O(5) quantum rotors on the simple cubic lattice

Each site of the infinite simple cubic lattice has a unit vector n with 5 components, whose squared angular momentum L² has levels l(l + 3). A site has 6 neighbours.
H = ½ Σ L_i² − 3 Σ_⟨ij⟩ n_i·n_j.
Bound the ground-state energy per site, e.

Bounds are rounded outwards (lower ones down, upper ones up). Gaps come from the printed bounds.

Write the coupling as −9n·γn, where the matrix γ has 1/6 on bonds. Then −1 ≤ γ ≤ 1, and dropping L² gives e ≥ −9. Next give each bond the share |γ_ij| of its ends' kinetic energy. Its ground state is rotation invariant, and there it is |γ_ij| times the pendulum L² − 18 cos θ, with cos θ = n_i·n_j, which is tridiagonal on the zonal harmonics C_l, since cos θ C_l = ((l + 3)C_(l+1) + l C_(l−1))/(2l + 3). Its off-diagonal entries are negative, so putting any positive numbers in place of the C_l bounds it by the least ratio of a row's value to its C_l. Successive ratios C_l/C_(l−1) = 0.471, 0.336, 0.248, 0.191, 0.186, 1, 1, … give at least −8.496. The shares add up to ½ per site, so e ≥ −4.248.

Completing a square gives L_i² ≥ div F_i − F_i² for any tangent field F_i. For a matrix B = b(γ), let F_i be the part of (Bn)_i tangent to the sphere, and s = n_i·(Bn)_i. Then L_i² ≥ 4(B_ii − s) + s² − (Bn)_i², and s² − 4s ≥ −4. What is left of H is a quadratic form in unit vectors, which its extreme eigenvalue bounds, so
e ≥ 2 tr b − 2 − ½ max(b² + 18γ),
with the trace taken per site and the maximum over −1 ≤ γ ≤ 1. Closed walks give tr γ² = 6/6² = 1/6, tr γ⁴ = 90/6⁴ and tr γ⁶ = 1860/6⁶, while tr γ = tr γ³ = tr γ⁵ = 0.
b = 3.67 − 2.45γ has tr b = 3.67 and b² + 18γ = 13.4689 + 0.017γ + 6.0025γ² ≤ 19.489, so e ≥ −4.405.
b = 4.24 − 2.42γ − 1.36γ² has tr b ≈ 4.01333 and b² + 18γ = 17.9776 − 2.5216γ − 5.6764γ² + 6.5824γ³ + 1.8496γ⁴ ≤ 18.212, so e ≥ −3.080.
b = 4.25 − 2.12γ − 1.12γ² − 0.75γ³ has tr b ≈ 4.06333 and b² + 18γ = 18.0625 − 0.02γ − 5.0256γ² − 1.6262γ³ + 4.4344γ⁴ + 1.68γ⁵ + 0.5625γ⁶ ≤ 18.068, so e ≥ −2.908.
The spherical model's b = √(18 − 18γ) has tr b ≥ 4.1353 by Gauss quadrature, so e ≥ −2.730, which is the spin-wave energy less 2.

From above, independent rotors with |ψ|² = exp(κ cos θ) have ⟨cos θ⟩ = m(κ) = I_(5/2)(κ)/I_(3/2)(κ) and energy ½κm − 9m². At κ = 6.6, m = 0.7240 and e ≤ −2.328. The bound from a Jastrow state, |ψ|² = exp(−0.3 × potential energy), is only −0.705.

The table collects the lower bounds, by the degree of b. Gaps to −2.328 are relative to the best trial state's |e|, 2.328.
method | e ≥ | gap | seconds
single bonds | −4.248 | 82% | –
degree 1 | −4.405 | 89% | 0.005
degree 2 | −3.080 | 32% | 0.01
degree 3 | −2.908 | 25% | 0.009
degree 5 | −2.774 | 19% | 0.02
degree 8 | −2.740 | 18% | 0.08
square root | −2.730 | 17% | 0.09
So −2.730 ≤ e ≤ −2.328. Second-order perturbation theory gives −(3 × 9)/20 ≈ −1.350, above a trial state. Spin waves give −9 + 2 × 4.135 ≈ −0.73, above a trial state.
The structure factor S(k) averages to n² = 1 over the zone. For k ≠ 0, reflection positivity caps each component's susceptibility at 1/ε, with ε = 18(1 − γ(k)), and its double commutator with H is 4/5. So S(k) ≤ ½√(20/ε), whose average is at most ½√20 × 0.263. The rest, at least 0.41, must sit at k = 0, which proves long-range order.

With the coupling scaled, and the better lower bound's gap relative to the size of the upper bound:
factor | e ≥ (bonds) | e ≥ (square root) | e ≤ | state | gap
1/8 | −0.1227 | −0.0267 | −0.0203 | Jastrow | 32%
1/4 | −0.455 | −0.112 | −0.075 | Jastrow | 49%
1/2 | −1.490 | −0.652 | −0.366 | product | 78%
2 | −10.77 | −8.31 | −7.78 | product | 6.8%
4 | −25.28 | −21.46 | −20.80 | product | 3.2%
16 | −121.32 | −112.92 | −111.81 | product | 0.99%